Contact forces on a line: energy bounds for AAABBB with masses 2 : 3

Particles on a continuous line, at zero total momentum, have H = Σpᵢ²/2mᵢ − Σgᵢⱼ δ(xᵢ − xⱼ), with ħ = 1, masses m_A = 2 and m_B = 3, and couplings g_AA = 0, g_AB = 2 and g_BB = 1. Like particles are bosons. Bound the bottom E of the spectrum of AAABBB, and test its stability.

Bounds given as decimals are rounded outwards (lower ones down, upper ones up), and decimal values of ε down. Percentages come from the printed numbers.

Pairs. If the kinetic energy is shared out as Σaᵢⱼpᵢⱼ², with pᵢⱼ conjugate to xᵢ − xⱼ, each attractive pair contributes at least −g²/4a. With μ the reduced mass, the naive a = 1/(10μ) drops the pairs' overall motion, and Hall and Post's a = (mᵢ + mⱼ)/(2μΣm) does not. Their optimized version also mixes spectators' momenta into each pᵢⱼ (particles are numbered alphabetically). Percentages are gaps to the best upper bound, relative to its size.
The attractive pairs AB and BB get a = (1/12, 1/15) and E ≥ 9 × (−12) + 3 × (−15/4) = −477/4 (168%), or a = (5/36, 2/15) and E ≥ 9 × (−36/5) + 3 × (−15/8) = −2817/40 (58%). With p₁₄ = (p₁ − p₄)/2 − (19/120)(p₂ + p₃) − (1/12)(p₅ + p₆) and p₄₅ = (p₄ − p₅)/2, the shares can be a = (0.1922, 0.08872), rounded down, and E ≥ −55.28 (24%).

Orderings. Cut space into the orderings of the particles, and split each contact's g into shares y and y′ for the two orderings that meet there. In one ordering, give the particles numbers u that step up by y from left to right. Completing the squares |∂ᵢΨ + 2mᵢuᵢΨ|², with Σmu shifted to 0, absorbs those shares and leaves the energy ε = −2[Σmu² − (Σmu)²/Σm], so E ≥ min ε. One choice is y = g/2. Another is Barta's, 2mᵢuᵢ = −∂ᵢ ln ψ for ψ = exp(−Σκᵢⱼ|xᵢ − xⱼ|) with κ = μg, and then ε is ψ's local energy. Mirror images are counted together.
Here κ = 0 (AA), 12/5 (AB) and 3/2 (BB).
ordering | ε for y = g/2 | 2mu from ψ | its ε
AAABBB | −96/5 | −36/5, −36/5, −36/5, 21/5, 36/5, 51/5 | −339/5
AABABB | −838/15 | −36/5, −36/5, −3/5, −12/5, 36/5, 51/5 | −267/5
AABBAB | −712/15 | −36/5, −36/5, −3/5, 12/5, 12/5, 51/5 | −1143/25
AABBBA | −144/5 | −36/5, −36/5, −3/5, 12/5, 27/5, 36/5 | −1119/25
ABAABB | −622/15 | −36/5, −27/5, −12/5, −12/5, 36/5, 51/5 | −1167/25
ABABAB | −436/5 | −36/5, −27/5, −12/5, 12/5, 12/5, 51/5 | −39
ABABBA | −937/15 | −36/5, −27/5, −12/5, 12/5, 27/5, 36/5 | −951/25
ABBAAB | −577/15 | −36/5, −27/5, −12/5, 12/5, 12/5, 51/5 | −39
BAAABB | −114/5 | −51/5, −12/5, −12/5, −12/5, 36/5, 51/5 | −1191/25
BAABAB | −892/15 | −51/5, −12/5, −12/5, 12/5, 12/5, 51/5 | −999/25
Halving is limited by ABABAB, where u = (0, 1, 2, 3, 4, 5) and E ≥ −2[145 − 39²/15] = −436/5 (96%). Barta's choice is limited by AAABBB, and gives E ≥ −339/5 (52%).

Best shares. Maximizing min ε, with y + y′ ≥ g at each contact, is a convex problem, whose solution is rounded here. The last column compares its multipliers with the orderings' probabilities in the best one-term trial state, each rounded so that they add up to 1.
ordering | y | ε | probability
AAABBB | 0, 0, 1.908, 0.5, 0.5 | −44.75 | 0.082 / 0.060
AABABB | 0, 1.29, 0.092, 1.345, 0.5 | −44.72 | 0.094 / 0.080
AABBAB | 0, 1.426, 0.5, 0.655, 0.839 | −44.74 | 0.109 / 0.105
AABBBA | 0, 1.559, 0.5, 0.5, 1.161 | −44.74 | 0.141 / 0.142
ABAABB | 0.748, 0.71, 0, 1.49, 0.5 | −44.73 | 0.089 / 0.086
ABABAB | 0.837, 0.574, 0.822, 0.51, 0.94 | −44.76 | 0.105 / 0.113
ABABBA | 0.935, 0.441, 1, 0.5, 1.06 | −44.72 | 0.141 / 0.153
ABBAAB | 0.96, 0.5, 1.178, 0, 1.065 | −44.75 | 0.103 / 0.113
BAAABB | 1.252, 0, 0, 1.621, 0.5 | −44.73 | 0.062 / 0.064
BAABAB | 1.163, 0, 1, 0.379, 1.04 | −44.74 | 0.074 / 0.084
So E ≥ −44.76, and with six decimals in y, E ≥ −44.74 (0.56%, 0.1 s).

Upper bounds. The state exp(−Σ c × gap between neighbours) is continuous if each rate c depends only on the two groups that the gap separates, and an ordering then has weight Π1/c, as does its mirror image.
Barta's ψ has c = 36/5 (A|AABBB), 51/5 (B|AAABB), 72/5 (AA|ABBB), 63/5 (AB|AABB), 87/5 (BB|AAAB), 108/5 (AAA|BBB) and 15 (AAB|ABB), and the weighted mean of its ε gives E ≤ −44.16. Rates (7.4, 10, 14, 13, 17, 20, 15) give −44.35, and a sum of six such terms gives −44.49 (7.3 s).

Result. The same method bounds the fragments, whose energies are the break-up thresholds. For the whole cluster, −44.74 ≤ E ≤ −44.49. The thresholds obey E(AABBB) ≥ −29.39, E(AAABB) ≥ −22.70, E(AABB) + E(AB) ≥ −17.09 and E(ABBB) + E(AA) ≥ −15.28, and the rest are no lower than the last, so AAABBB is stable by at least 15.